33 particles with the image-screened repulsion 1/r − 1/√(r² + 1) in a periodic 2D cell

33 identical classical particles lie in a periodic cell of area 33, which is a √3 : 2 rectangle. They and their images interact by v(r) = 1/r − 1/√(r² + 1). Enclose e₀, the least value of the energy per particle e.

Bounds, including those on the frustration, are rounded outwards (lower ones down, upper ones up). Gaps come from the printed bounds.

The edges are 5.346, 6.173, and the wave exp(2πik·x) with indices (n₁ n₂) has k² = q/114.315, where q = 4n₁² + 3n₂². Take Ewald's split v = s + w with s = ∫ exp(−τr²) (1 − exp(−τ)) dτ/√(πτ) over τ > π, and let a hat denote the Fourier transform. Then e = b + ½ Σ s(r) + ½ Σ m ŵ(k). The first sum is over a particle's partners and images, averaged over particles, and the second over k ≠ 0, with m = |Σ exp(2πik·x)|²/1089. The constant is b = [ŵ(0) − w(0)]/2 = 1.64042. Both sums are nonnegative, so e₀ ≥ 1.6404.

A Bravais lattice fits if its reciprocal basis has integer indices with determinant ±33. The best found are:
basis | q | first three r (partners) | ½ Σ s | ½ Σ m ŵ | e, at most
(5 2) (4 −5) | 112, 139 | 0.99 (2), 1.103 (2), 1.149 (2) | 0.02135 | 0.02000 | 1.6818
(3 5) (3 −6) | 111, 144 | 0.985 (2), 1.122 (2), 1.134 (2) | 0.0215 | 0.0201 | 1.6821
(1 6) (5 −3) | 112, 127 | 0.99 (2), 1.054 (2), 1.223 (2) | 0.0223 | 0.0209 | 1.6837
(5 −1) (3 6) | 103, 144 | 0.949 (2), 1.122 (2), 1.194 (2) | 0.0244 | 0.0227 | 1.6876
None of 304 numerical descents beats the first.

Following Delsarte and Yudin, move a function g(x) = Σ g_k cos(2πk·x)/33 from the first sum to the second. Both stay nonnegative if g lies below s summed over images and g_k ≥ −ŵ(k), and the bound rises by [g₀ − g(0)]/2. Linear programs find g, and Taylor bounds on boxes prove the inequality. Gaps are relative to the 0.0414 between b and the upper bound. Unused waves have g_k = 0, so their ½ Σ m ŵ is dropped, which is listed for the best trial on the same scale. The relaxed (dual) optimum can give an unused wave an impossible m ≤ −0.002, and the first with k² < 5.5 is named.
q up to | waves | lower bound | gap | dropped | violated | seconds
36 | 32 | 1.6436 | 92% | 48% | m(3 1) = −0.31 | 0.1
76 | 70 | 1.6563 | 62% | 48% | m(1 5) = −0.25 | 0.3
127 | 118 | 1.6645 | 42% | 19% | m(2 7) = −0.11 | 0.4
256 | 234 | 1.6782 | 8.7% | under 0.1% | m(2 9) = −0.18 | 0.7
379 | 344 | 1.6787 | 7.5% | under 0.1% | m(6 9) = −0.0062 | 1.1
576 | 522 | 1.6788 | 7.2% | under 0.1% | m(12 1) = −0.035 | 1.5
So 1.6788 ≤ e₀ ≤ 1.6818.

Some waves of the best certificate, with m averaged over those related by symmetry (uncertified; 0 means zero within the solvers' tolerance):
indices | number | q | k | ŵ | ŵ + g_k | m, relaxed | m, trial
(0 1) | 2 | 3 | 0.162 | 2.01 | 2.03 | 0 | 0
(1 0) | 2 | 4 | 0.187 | 1.78 | 1.80 | 0 | 0
(1 1) | 4 | 7 | 0.247 | 1.32 | 1.33 | 0 | 0
(5 0) | 2 | 100 | 0.935 | 0.0184 | 0.0016 | 0 | 0
(5 1) | 4 | 103 | 0.949 | 0.0166 | 0.00094 | 0 | 0
(0 6) | 2 | 108 | 0.972 | 0.0139 | 0 | 0.013 | 0
(3 5) | 4 | 111 | 0.985 | 0.0125 | 0 | 0.012 | 0
(1 6) | 4 | 112 | 0.990 | 0.0121 | 6.5×10⁻⁵ | 0 | 0
(4 4) | 4 | 112 | 0.990 | 0.0121 | 0 | 0.034 | 0
(5 2) | 4 | 112 | 0.990 | 0.0121 | 0 | 0.079 | 0.50
(2 6) | 4 | 124 | 1.041 | 0.00794 | 0 | 0.35 | 0
(5 3) | 4 | 127 | 1.054 | 0.00716 | 0 | 0.23 | 0
(4 5) | 4 | 139 | 1.103 | 0.00476 | 0 | 0.32 | 0.50
(3 6) | 4 | 144 | 1.122 | 0.00402 | 0 | 0.014 | 0
(6 0) | 2 | 144 | 1.122 | 0.00402 | 0 | 0.10 | 0
(0 7) | 2 | 147 | 1.134 | 0.00364 | 0 | 0.18 | 0
(6 1) | 4 | 147 | 1.134 | 0.00364 | 0 | 0.22 | 0
(5 4) | 4 | 148 | 1.138 | 0.00352 | 0 | 0.040 | 0
(1 7) | 4 | 151 | 1.149 | 0.00318 | 0 | 0.079 | 0.50
(6 2) | 4 | 156 | 1.168 | 0.00270 | 0.00063 | 0 | 0
(9 3) | 4 | 351 | 1.752 | 6.03×10⁻⁶ | 0.00020 | 0 | 0.50
Over all waves, and from unrounded values, the trial's ½ Σ (ŵ + g_k) m is 8% of the gap, with 7% from (9 3), and its pairs' s − g is the rest.

The infinite triangular crystal has e = 1.677798. This cell provably frustrates it, by between 0.0010 and 0.0041 per particle.